Temple and Lehmann bounds for the Hellmann pseudopotential in two dimensions, |m| = 1

In the continuum in two dimensions, H = −½∇² + V(r) in atomic units, with V(r) = −1/r + 2e^(−2r)/r. Bound the lowest level E with |m| = 1, using N-term polynomials in r times r^(3/2) e^(−0.5r) or in r² times r^(3/2) e^(−0.07r²) as reduced radial functions. Errors are relative to the binding energy.

Bounds are rounded outwards (lower ones down, upper ones up), and Temple's parameter ρ is rounded down. Errors and the gap come from the printed numbers.

Temple's bound, E ≥ ⟨H⟩ − σ²/(ρ − ⟨H⟩) with σ² = ⟨H²⟩ − ⟨H⟩², follows from (H − E)(H − ρ) ≥ 0. It needs a ρ above ⟨H⟩ and no higher than the rest of this sector's spectrum. Interval arithmetic shows V ≥ −1/r. That Coulomb potential, a constant plus ½[−b/r] with b = 2, adds ½[−b²/(2n + 3)²] to that constant for n nodes. It therefore has its second level at ½[−(2/5)²] ≈ −0.0800, so take ρ = −0.08. For reference, node counting gives −0.1873870 < E < −0.1873869. The tables give the N-term Ritz upper bound, that state's variance and Temple bound, and Lehmann's lower bound. Brackets give errors from the middle of the node count's interval.

For u = r^(3/2) e^(−0.5r), Hu/u = −0.25/r − 0.125 + 2e^(−2r)/r. ⟨1/r⟩ = 1/3 ≈ 0.333333 and ⟨e^(−2r)/r⟩ = 1/81 ≈ 0.0123457, so ⟨H⟩ ≈ −0.183642. The square is 0.0625/r² + 0.0625/r + 0.015625 − e^(−2r)/r² − 0.5e^(−2r)/r + 4e^(−4r)/r², so ⟨H²⟩ ≈ 0.010417 + 0.020833 + 0.015625 − 0.018519 − 0.006173 + 0.026667 ≈ 0.048850 and σ² ≈ 0.015126. Temple subtracts 0.015126/0.10364 ≈ 0.1459.
With u normalized and ru added, the matrices of 1, H and H² are S ≈ [[1, 4], [4, 20]], H ≈ [[−0.183642, −0.725309], [−0.725309, −2.96708]] and G ≈ [[0.0488503, 0.115605], [0.115605, 0.561441]]. From the unrounded entries, Ritz's equation is λ² + 0.209362λ + 0.00470187 ≈ 0. Lehmann's bound, the best Temple bound in the span, is the root below ρ of det(G − ρH − λ(H − ρS)), here λ² − 1.48794λ − 0.343299 ≈ 0.
N | Ritz | its σ² | its Temple bound | Lehmann
1 | −0.1836 (2.0%) | 0.0151 | −0.330 (76%) | −0.330 (76%)
2 | −0.1837 (2.0%) | 0.0175 | −0.353 (88%) | −0.204 (8.9%)
3 | −0.1854 (1.1%) | 0.00961 | −0.277 (48%) | −0.203 (8.3%)
4 | −0.18656 (0.44%) | 0.00450 | −0.229 (22%) | −0.1946 (3.8%)
6 | −0.18726 (0.068%) | 0.000718 | −0.1940 (3.5%) | −0.1887 (0.70%)
8 | −0.187372 (0.0080%) | 0.0000613 | −0.18795 (0.30%) | −0.18751 (0.066%)
At N = 8 (50 ms), the Ritz state's innermost 1% of probability carries 73% of σ², and its outermost 1% carries 2%. The node count's ρ = −0.073 would take Lehmann's bound to −0.18750 (0.060%).

For u = r^(3/2) e^(−0.07r²), Hu/u = −1/r + 0.28 − 0.0098r² + 2e^(−2r)/r. ⟨1/r⟩ = √14 √π/20 ≈ 0.3315958, ⟨r²⟩ = 100/7 ≈ 14.28571 and ⟨e^(−2r)/r⟩ ≈ 0.007029970, so ⟨H⟩ ≈ −0.1775358. The square is 1/r² − 0.56/r + 0.0784 + 0.0196r − 0.005488r² + 0.00009604r⁴ − 4e^(−2r)/r² + 1.12e^(−2r)/r − 0.0392r e^(−2r) + 4e^(−4r)/r², so ⟨H²⟩ ≈ 0.140000000 − 0.185693621 + 0.078400000 + 0.069635108 − 0.078400000 + 0.029400000 − 0.032956277 + 0.007873566 − 0.000534389 + 0.009325736 ≈ 0.03705012 and σ² ≈ 0.0055312. Temple subtracts 0.0055312/0.097536 ≈ 0.05671.
Adding r²u gives S ≈ [[1, 14.2857], [14.2857, 306.122]], H ≈ [[−0.177536, −2.52555], [−2.52555, −34.7562]] and G ≈ [[0.0370501, 0.51849], [0.51849, 8.53358]]. From the unrounded entries, Ritz's equation is λ² + 0.166065λ − 0.00203751 ≈ 0. Lehmann's is λ² + 0.0872104λ − 0.0343812 ≈ 0.
N | Ritz | its σ² | its Temple bound | Lehmann
1 | −0.1775 (5.3%) | 0.00553 | −0.235 (25%) | −0.235 (25%)
2 | −0.1775 (5.3%) | 0.00554 | −0.235 (25%) | −0.235 (25%)
3 | −0.1857 (0.90%) | 0.00260 | −0.211 (13%) | −0.206 (9.9%)
4 | −0.1858 (0.85%) | 0.00244 | −0.209 (12%) | −0.206 (9.9%)
6 | −0.18704 (0.19%) | 0.00157 | −0.202 (7.8%) | −0.200 (6.7%)
8 | −0.18726 (0.068%) | 0.00133 | −0.200 (6.7%) | −0.1971 (5.2%)
At N = 8 (2.3 s), the Ritz state's innermost 1% of probability carries 83% of σ², and its outermost 1% carries 1%.

With ρ = −0.08, the tables give at best −0.18751 ≤ E ≤ −0.187372, a gap of 0.074%.